The quantum defect of the 1s ns series around a charge 2 with an inner particle of mass 2 and charge −1

In atomic units and in the continuum, with a fixed centre, H = p₁²/4 + p₂²/2 − 2/r₁ − 2/r₂ + 1/r₁₂. Write its levels with L = 0 and even parity as −4 + εₙ, for n = 1, 2, …, and bound εₙ.

Final and intermediate bounds are rounded outwards (lower ones down, upper ones up), with their coefficients rounded in the safe direction. Gaps come from the printed bounds.

1. Projection. Let P put particle 1 in e^(−4r), at −4. States orthogonal to P lie above −1 − 2 = −3 even without repulsion. As ⟨r₁²⟩ = 3/16 ≤ 0.434², Pr₁₂P ≤ √(r² + 0.434²)P, with r = r₂. By Cauchy–Schwarz 1/r₁₂ ≥ P(Pr₁₂P)⁻¹P, so the εₙ lie above the s levels of V = −2/r + 1/√(r² + 0.434²).

2. Tangents. With y = r/0.434, the repulsion is 0.434f(y)/r², where f = y²/√(1 + y²). Its slope y(y² + 2)/(1 + y²)^(3/2) rises until y = √2 and then stays above 1, so f lies above its tangents of slope at most 1, whose coefficients are rounded down here. Each gives a Coulomb potential with a 1/r² term, which is solved by lowering ℓ and n by some δ. The rows include the best of six tangents tried.
At y = 7/24, the line 0.538y − 0.0753 gives V ≥ −1.462/r − 0.0327/r², δ = 0.5 − √(0.5² − 0.0654) ≤ 0.0704 and ε₁ ≥ −1.462²/(2·0.9296²) ≥ −1.237.
At y = 5/12, the line 0.712y − 0.137 gives V ≥ −1.288/r − 0.0595/r², δ = 0.5 − √(0.5² − 0.119) ≤ 0.139 and ε₁ ≥ −1.288²/(2·0.861²) ≥ −1.119.
At y = 8/15, the line 0.836y − 0.196 gives V ≥ −1.164/r − 0.0851/r², δ = 0.5 − √(0.5² − 0.1702) ≤ 0.218 and ε₁ ≥ −1.164²/(2·0.782²) ≥ −1.108.
At y = 3/4, the line 0.984y − 0.288 gives V ≥ −1.016/r − 0.125/r², which is right at Hardy's limit 1/8 and isn't used.
At y² = (√5 − 1)/2, the line y − 0.301 gives V ≥ −1/r − 0.131/r², which is beyond Hardy's limit 1/8 and isn't used.

3. Trial states. The cloud of e^(−4r) has the potential 1/r − (4 + 1/r)e^(−8r) < 1/r. So outer orbitals of charge 1 give εₙ ≤ −1/(2n²), by min–max. For e^(−r) the exponential term takes off a further (1/5)³·(4 + 5) = 0.072, so ε₁ ≤ −1/2 − 0.072 = −0.572.

Result: −1.108 ≤ ε₁ ≤ −0.572. Relative to the fully screened binding energy, 1/2, the gaps are 133% (slope 0.538), 109% (slope 0.712) and 107% (slope 0.836). Higher up, with the best of these lines each time:
−0.214 ≤ −1.164²/(2·1.782²) ≤ ε₂ ≤ −1/8 = −0.125
−0.088 ≤ −1.164²/(2·2.782²) ≤ ε₃ ≤ −1/18 ≤ −0.055
−0.0297 ≤ −1.164²/(2·4.782²) ≤ ε₅ ≤ −1/50 = −0.02
−0.00174 ≤ −1.164²/(2·19.782²) ≤ ε₂₀ ≤ −1/800 = −0.00125